Josephson array at offset charge 1/2 on the kagome lattice: moment bootstrap

On the infinite kagome lattice (corner-sharing triangles), each site has a phase θ and an integer charge n = −i∂/∂θ. A site has 4 neighbours. With ν = n − 1/2 and θ_ij = θ_i − θ_j,
H = ½ Σ ν_i² + 0.2 Σ_⟨ij⟩ ν_i ν_j − 0.2 Σ_⟨ij⟩ cos θ_ij.
Bound the ground-state energy per site, e.

Bounds and proved ranges are rounded outwards (lower ends down, upper ends up). Gaps come from the rounded bounds.

A first lower bound is an uncertainty relation. Let C + iS = 0.2 Σ_j exp i(θ − θ_j) around a site, so that C² + S² ≤ 0.64. For A = ν − i(5/3)S, A†A ≥ 0 reads ν² ≥ (5/3)C − (25/9)S². Using 2ν_i ν_j ≥ −ν_i² − ν_j², a site's energy is at least 0.1ν² − ½C ≥ (5/18)C² − (1/3)C − 8/45, so e ≥ −5/18. Using instead ν² ≥ 1/4 and C ≤ 0.8 gives −3/8.

Trial states give the upper bounds −0.018 from a mean-field product with ⟨n⟩ = 0.50 and |⟨exp iθ⟩| = 0.68; −0.038 from a product of clusters of 3 sites.

The bootstrap works with the moments of a large periodic lattice's ground state, which stays a ground state when averaged over the space group, complex conjugation, the global phase and (θ, ν) → (−θ, −ν). Let 1 be a neighbour of site 0, and average over the choices. Products are Weyl-ordered. Then
e = ½⟨ν²⟩ + 0.4⟨ν₀ν₁⟩ − 0.4⟨cos(θ₀ − θ₁)⟩.
Minimizing this under constraints that the ground state obeys gives a lower bound. For any operators O, the matrix ⟨O†O′⟩ is positive (positivity), and ⟨[H, O]⟩ = 0 (stationarity). As no O can lower the energy, the matrix G(O, O′) = ½⟨O†[H, O′] + O′†[H, O]⟩ is positive too (stability). For example,
G(ν, ν) = 0.4⟨cos(θ₀ − θ₁)⟩
G(exp(iθ), exp(iθ)) = 1/2

The first rung is positivity for the operators 1, ν₀, and ν_j and exp ±iθ_0j for the 4 neighbours j of site 0. Later rungs add stationarity and stability, which grow with the moments in use, and these groups of operators (not counting any that the first rung has):
phases (27 operators): exp iθ within three steps
far (28 operators): ν and exp iθ_ij on bonds with an end within one step
two-step (28 operators): exp iθ_ik for two-step paths ijk that contain site 0
doubles (44 operators): exp 2iθ_ij on bonds at site 0, and exp ±i(θ_ji + θ_jk) for paths ijk that contain site 0
kicks (26 operators): exp iθ_i times 1, ν_i, ν_j or exp iθ_ij on the same bonds
currents (16 operators): ν_i exp ±iθ_ij there
integers: ⟨O†N(N − 1)O′⟩ is positive for phase factors O, as N = n₀ or n₀ + n_j is a whole number
Each dual certificate is checked in interval arithmetic. Its residual is controlled by a priori bounds from ⟨ν²⟩ ≤ 6.3, which holds because e is at most the energy of n = 0.

Each row keeps the earlier constraints. Where there was a choice, the first column shows the gap that each candidate would leave, and the best was taken. Gaps to −0.038 are relative to the best trial state's gain over the state n = 0, which is 0.225 + 0.038 = 0.263.
gap if added | added | moments | largest matrix | e ≥ | gap | seconds (other candidates excluded)
– | first rung | 11 | 14 | −0.144 | 40% | 0.01
phases 40%, far 36%, two-step 35%, doubles 29%, kicks 28%, currents 28%, integers 40%, stationarity 40%, stability 40% | kicks | 33 | 26 | −0.111 | 28% | 0.02
phases 25%, far 25%, two-step 27%, doubles 28%, currents 28%, integers 27%, stationarity 28%, stability 25% | far | 66 | 42 | −0.104 | 25% | 0.04
phases 25%, two-step 25%, doubles 24%, currents 23%, integers 24%, stationarity 25%, stability 24% | currents | 87 | 58 | −0.099 | 23% | 0.08
phases 23%, two-step 22%, doubles 21%, integers 18%, stationarity 23%, stability 23% | integers | 142 | 58 | −0.086 | 18% | 0.1
phases 18%, two-step 17%, doubles 17%, stationarity 18%, stability 18% | doubles | 279 | 102 | −0.082 | 17% | 0.3
phases 17%, two-step 16%, stationarity 17%, stability 17% | two-step | 455 | 126 | −0.081 | 16% | 0.6
phases 16%, stationarity 16%, stability 16% | stationarity | 455 | 126 | −0.081 | 16% | 0.6
phases 16%, stability 16% | stability | 1133 | 126 | −0.080 | 16% | 4
– | phases | 1403 | 126 | −0.080 | 16% | 6
The last rung has 77 stationarity equations. Its gap is 19% without currents, 19% without integers, 18% without far, 17% without doubles, 17% without two-step and still 16% without any one of stationarity, stability, phases or kicks.

Some optimal moments of the first and last rungs follow. They are uncertified, and quantities at an optimum use their unrounded values. Extremizing a moment on the last rung, with the energy held below the best trial state's, proves a range for it. A dash marks a first-rung moment that isn't in e, or a range that wasn't calculated.
moment | first rung | last rung | proved range
⟨ν²⟩ | 0.20 | 0.35 | 0.26 to 0.54
⟨cos(θ₀ − θ₁)⟩ | 0.56 | 0.55 | 0.33 to 0.63
⟨ν₀ν₁⟩ | −0.05 | −0.09 | −0.17 to −0.01
⟨cos(2θ₀ − 2θ₁)⟩ | – | 0.075 | –
In all, −0.080 ≤ e ≤ −0.038. Fitted to the last rung's moments, the operator A ≈ ν₀ − 0.35i Σ_j sin θ_0j + 0.14i Σ_j sin 2θ_0j has ⟨A†A⟩ = 0.0093 before rounding, against 0.35 for its first term alone, so its square is a nearly tight constraint.

With kicks, far, currents, integers and doubles added, at other Josephson couplings:
factor | e ≥ | trial state's e | ⟨ν²⟩
1/4 | 0.052 | 0.082 | 0.24 to 0.37
1/2 | 0.014 | 0.049 | 0.24 to 0.45
2 | −0.320 | −0.264 | 0.28 to 0.91
4 | −0.888 | −0.814 | 0.43 to 1.35